Sharing out the kinetic energy in LiH₁₀¹²⁺ as a centred pentagonal antiprism

Nucleus 1 (charge 3) is at (0,0,0); nuclei 2–6 (charge 1) are at height z = 0.96, 1.02 from the z axis, at azimuths 0°, 72°, …, 288°; nuclei 7–11 (charge 1) are at height z = −0.96, 1.02 from the z axis, at azimuths 36°, 108°, …, 324°. They are held fixed. An electron in ℝ³, at distances r₁, …, r₁₁ from them, has H = −½Δ − 3/r₁ − 1/r₂ − … − 1/r₁₁ in atomic units. How well do fragments of fewer than 11 nuclei bound its ground energy E from below?

Bounds are rounded outwards (lower ones down, upper ones up). Gaps, and the percentages of them closed, come from the printed bounds.

The point group D₅d makes the sites within {2–11} equivalent. The distances are
site | to 1 | to 2–11
1 | – | 1.40 (×10)
2 | 1.40 | 1.20 (×2), 1.94 (×2), 2.02 (×2), 2.53 (×2), 2.80

If H is an average of Hamiltonians with charges on fewer sites, E is at least the average of their ground energies, since H's ground state is a trial state for each of these fragments. If each fragment's weight is shared among its images under D₅d, it's enough to match the total charges 3 on {1} and 10 on {2–11}. Single atoms do best with charge 13 each and the weights 3/13 and 10/13, which gives E ≥ −84.5. For more sites, a search with linear programs picks weights, and charges in steps of 1. Beyond pairs it skips some sets of sites, favouring the most spread out. Pairs are certified in spheroidal coordinates, larger fragments by Birman–Schwinger.

With nearest-neighbour pairs:
−½Δ − 6/r₁ − 6/r₂ (sites 1.40 apart) ≥ −22.36, weight 1/2
−½Δ − 7/r₂ − 7/r₃ (sites 1.20 apart) ≥ −30.44, weight 1/2
The charges add up: (1/2)(6) = 3 on {1}; (1/2)(6) + (1/2)(14) = 10 on {2–11}. So E ≥ −(1/2)(22.36) − (1/2)(30.44) ≥ −26.40.

With all pairs:
−½Δ − 7/r₁ − 7/r₂ (sites 1.40 apart) ≥ −29.53, weight 3/7
−½Δ − 6/r₂ − 6/r₉ (sites 2.80 apart) ≥ −20.15, weight 1/2
−½Δ − 7/r₂ − 7/r₉ ≥ −27.00, weight 1/14
The charges add up: (3/7)(7) = 3 on {1}; (3/7)(7) + (1/2)(12) + (1/14)(14) = 10 on {2–11}. So E ≥ −(3/7)(29.53) − (1/2)(20.15) − (1/14)(27.00) ≥ −24.66.

With triples:
−½Δ − 4/r₁ − 4/r₂ − 4/r₉ (sites 1.40, 1.40, 2.80 apart) ≥ −13.80, weight 1/3
−½Δ − 5/r₁ − 5/r₂ − 5/r₉ ≥ −19.75, weight 1/3
−½Δ − 4/r₂ − 4/r₄ − 4/r₁₀ (sites 1.94, 2.53, 2.53 apart) ≥ −11.82, weight 1/3
The charges add up: (1/3)(4) + (1/3)(5) = 3 on {1}; (1/3)(8) + (1/3)(10) + (1/3)(12) = 10 on {2–11}. So E ≥ −(1/3)(13.80) − (1/3)(19.75) − (1/3)(11.82) ≥ −15.13.

With quadruples:
−½Δ − 3/r₁ − 3/r₂ − 3/r₄ − 3/r₁₀ (sites 1.40, 1.40, 1.40, 1.94, 2.53, 2.53 apart) ≥ −11.10, weight 2/3
−½Δ − 4/r₁ − 4/r₂ − 4/r₄ − 4/r₁₀ ≥ −16.78, weight 1/4
−½Δ − 3/r₂ − 3/r₄ − 3/r₇ − 3/r₁₀ (sites 1.94, 2.02, 2.53, 2.53, 2.53, 1.94 apart) ≥ −9.04, weight 1/12
The charges add up: (2/3)(3) + (1/4)(4) = 3 on {1}; (2/3)(9) + (1/4)(12) + (1/12)(12) = 10 on {2–11}. So E ≥ −(2/3)(11.10) − (1/4)(16.78) − (1/12)(9.04) ≥ −12.35.

All 11 nuclei together, with 18 Sturmian shells each, give −11.655 ≤ E ≤ −11.615 in 6.1 s. Gaps are measured from −11.615.
fragments | site sets tried | lower | gap/(−E) | previous gap closed | added time
atoms | 2 | −84.5 | 628% | – | –
nearest-neighbour pairs | 2 | −26.40 | 127% | 80% | 0.5 s
all pairs | 6 | −24.66 | 112% | 12% | 0.4 s
triples | 7 | −15.13 | 30% | 73% | 14 s
quadruples | 7 | −12.35 | 6.3% | 79% | 29 s
About 11% of the last gap is slack in the fragments' own floors, judging by uncertified energies.

By weight, the chosen pairs are 2.20 apart, against 1.91 over all 55 pairs. Searching again without one pair and its equivalents takes −24.66 to −33.79 for {1,2} and −24.80 for {2,9}. The pair bound lets each fragment choose its own state, with these uncertified moments:
state | ⟨−½Δ⟩ | ⟨1/r⟩ at 1 | ⟨1/r⟩ at 2–11
{1,2}, charges 7, 7 | 24.3 | 3.85 | 3.85
{2,9}, charges 6, 6 | 18.0 | – | 3.18
{2,9}, charges 7, 7 | 24.5 | – | 3.68
all 11 | 4.5 | 3.01 | 0.715
On average they pay 21.2 of kinetic energy for 45.9 of attraction, where the real state pays 4.5 for 16.1.

The nuclei repel by at least 45.59, so the −26.40 from nearest-neighbour pairs, unlike the atoms' bound, puts this geometry above −4.5, the energy of Li²⁺ and 10 distant bare nuclei.